A lower bound from overlapping impurity models for a 14-site piece of the square lattice in the attractive Hubbard model

The sites, with one orbital each, lie on a square grid:

 1   2
 3   4   5   6   7
     8   9  10  11  12
                13  14

The 18 nearest-neighbour bonds are 1–2, 3–4–5–6–7, 8–9–10–11–12, 13–14, 1–3, 2–4, 4–8, 5–9, 6–10, 7–11, 11–13 and 12–14. The Hamiltonian is H = −Σ tᵢⱼhᵢⱼ + U Σ nᵢ↑nᵢ↓, where hᵢⱼ = Σσ (c†ᵢσ cⱼσ + h.c.) hops along a bond. The hopping tᵢⱼ is 0.5 on 4–8 and 7–11, and 1 on the other bonds, with U = −3.

We bound E₀, the lowest energy of this finite lattice model with eight electrons, by writing H as small impurity models plus free electrons.

Bounds are rounded outwards (lower ones down, upper ones up, after a tiny safety margin that can shift even round values). Gaps and their percentages come from the printed numbers.

The one-electron levels are ±2.658, ±2.183, ±1.785, ±1.052, ±0.616 and 0 (four times), so eight free electrons close a shell below a gap of 0.436. The best determinant found gives −19.464 and a matrix-product state of bond dimension 320 gives E₀ ≤ −20.656. The difference, 1.192, serves as the correlation energy.

Let P be the spin-summed density matrix of free electrons at a temperature τ. For τ = 2, the best of seven tried for single sites, the chemical potential is −2.07 and the occupations, each rounded from its full value, are 1.15, 1.03, 0.93, 0.75, 0.65, 0.52 (×4), 0.41, 0.35, 0.25, 0.21 and 0.17. In P, site i is tied to just one other orbital, its bath fᵢ ∝ Σ Pᵢⱼcⱼ over j ≠ i. Since −3n↑n↓ = −1.5(n − 1)² − 1.5(n − 1), we take from H, for each site, the two-orbital piece −1.5(nᵢ − 1)² − vΣσ(c†ᵢσfᵢσ + h.c.) + a(nᵢ − 1) + b(Σσ f†ᵢσfᵢσ − 1), with fᵢ normalized. What remains has no interaction, and the lowest energies of all the parts add up to a lower bound, although the fᵢ overlap. A piece's lowest energy is taken over all electron numbers. Below, fᵢ is row i of 100P, rounded and without its smallest entries, for the first of the equivalent sites; v, a and b are tuned; and the slack is the piece's mean in the symmetry-averaged trial state less its bound.

sites | fᵢ ∝ | v | a | b | energy ≥ | slack
1, 14 | 19c₂ + 19c₃ + 4c₄ | 0.68 | 0.53 | 0.31 | −2.3458 | 0.041
2, 3, 12, 13 | 19c₁ + 19c₄ + 4c₃ + 2c₅ | 0.71 | 0.61 | 0.32 | −2.4301 | 0.037
4, 11 | 19c₂ + 19c₃ + 19c₅ + 9c₈ + 4c₁ + 3c₉ + 2c₆ | 0.74 | 0.5 | 0.42 | −2.4201 | 0.081
5, 10 | 19c₄ + 18c₆ + 18c₉ + 4c₁₀ + 3c₈ + 2c₂ + 2c₃ + 2c₇ | 0.67 | 0.47 | 0.33 | −2.3038 | 0.085
6, 9 | 19c₇ + 18c₅ + 18c₁₀ + 4c₉ + 3c₁₁ + 2c₄ | 0.64 | 0.42 | 0.32 | −2.2437 | 0.207
7, 8 | 19c₆ + 9c₁₁ + 3c₁₀ + 2c₅ | 0.52 | 0.51 | 0.16 | −2.1776 | 0.087

The 14 pieces add up to at least −32.7024. H's one-body matrix less theirs has eigenvalues e = −1.783, −1.375, −1.133, −0.825 (twice), −0.824, −0.822, −0.782, −0.763, −0.730, −0.627, −0.605, −0.521 and −0.046, and the remainder is Σ e(n − 1) over those orbitals, plus (U/2)(8 − 14) = 9. With 8 electrons Σ e(n − 1) is at least 1.428, so E₀ ≥ 9 + 1.428 − 32.7024 = −22.2744. The 14 pieces' slacks add up to 1.150, which is 71% of the 1.6184 between this and the upper bound. The pieces take so much hopping that the gap at the Fermi level shrinks from 0.436 to almost nothing in the remainder.

With P unrounded, τ sets how far the baths reach. A piece can also be a bond with its baths (orthogonalized to it and each other), any one-body terms and tuned shares of U. Each bound is found and verified in about 0.1 s for sites and 0.6 s for bonds, and gaps are shares of the correlation energy.

τ | neighbours' share of Σ Pᵢⱼ², i ≠ j | E₀ ≥ from 14 sites | gap | E₀ ≥ from 18 bonds | gap
0.1 | 69% | −23.054 | 201% | −21.652 | 84%
0.2 | 73% | −22.611 | 164% | −21.659 | 84%
0.3 | 76% | −22.417 | 148% | −21.609 | 80%
0.5 | 82% | −22.257 | 134% | −21.454 | 67%
0.7 | 86% | −22.209 | 130% | −21.323 | 56%
1 | 91% | −22.183 | 128% | −21.269 | 51%
2 | 97% | −22.161 | 126% | −21.358 | 59%

At τ = 1, the 32 connected triples with their baths (up to six orbitals, 50 s) give E₀ ≥ −20.921, a gap of 22%. Without baths, the bounds and gaps are −27.356 (562%) for sites, −24.665 (336%) for bonds, −22.950 (192%) for triples and −21.956 (109%) for connected sets of four. At best, −20.921 ≤ E₀ ≤ −20.656. At other U, the best of those temperatures give:

U | best determinant | E₀ ≤ | τ | E₀ ≥ from sites | gap | τ | E₀ ≥ from bonds | gap
−0.5 | −15.9556 | −15.9940 | 0.1 | −16.1341 | 365% | 0.1 | −16.0404 | 121%
−1 | −16.567 | −16.723 | 0.2 | −17.186 | 297% | 0.1 | −16.869 | 94%
−2 | −17.867 | −18.481 | 0.5 | −19.596 | 182% | 0.7 | −18.954 | 77%
−4 | −21.785 | −23.229 | 2 | −24.827 | 111% | 1 | −23.918 | 48%
−8 | −35.052 | −36.115 | 2 | −37.533 | 133% | 2 | −36.653 | 51%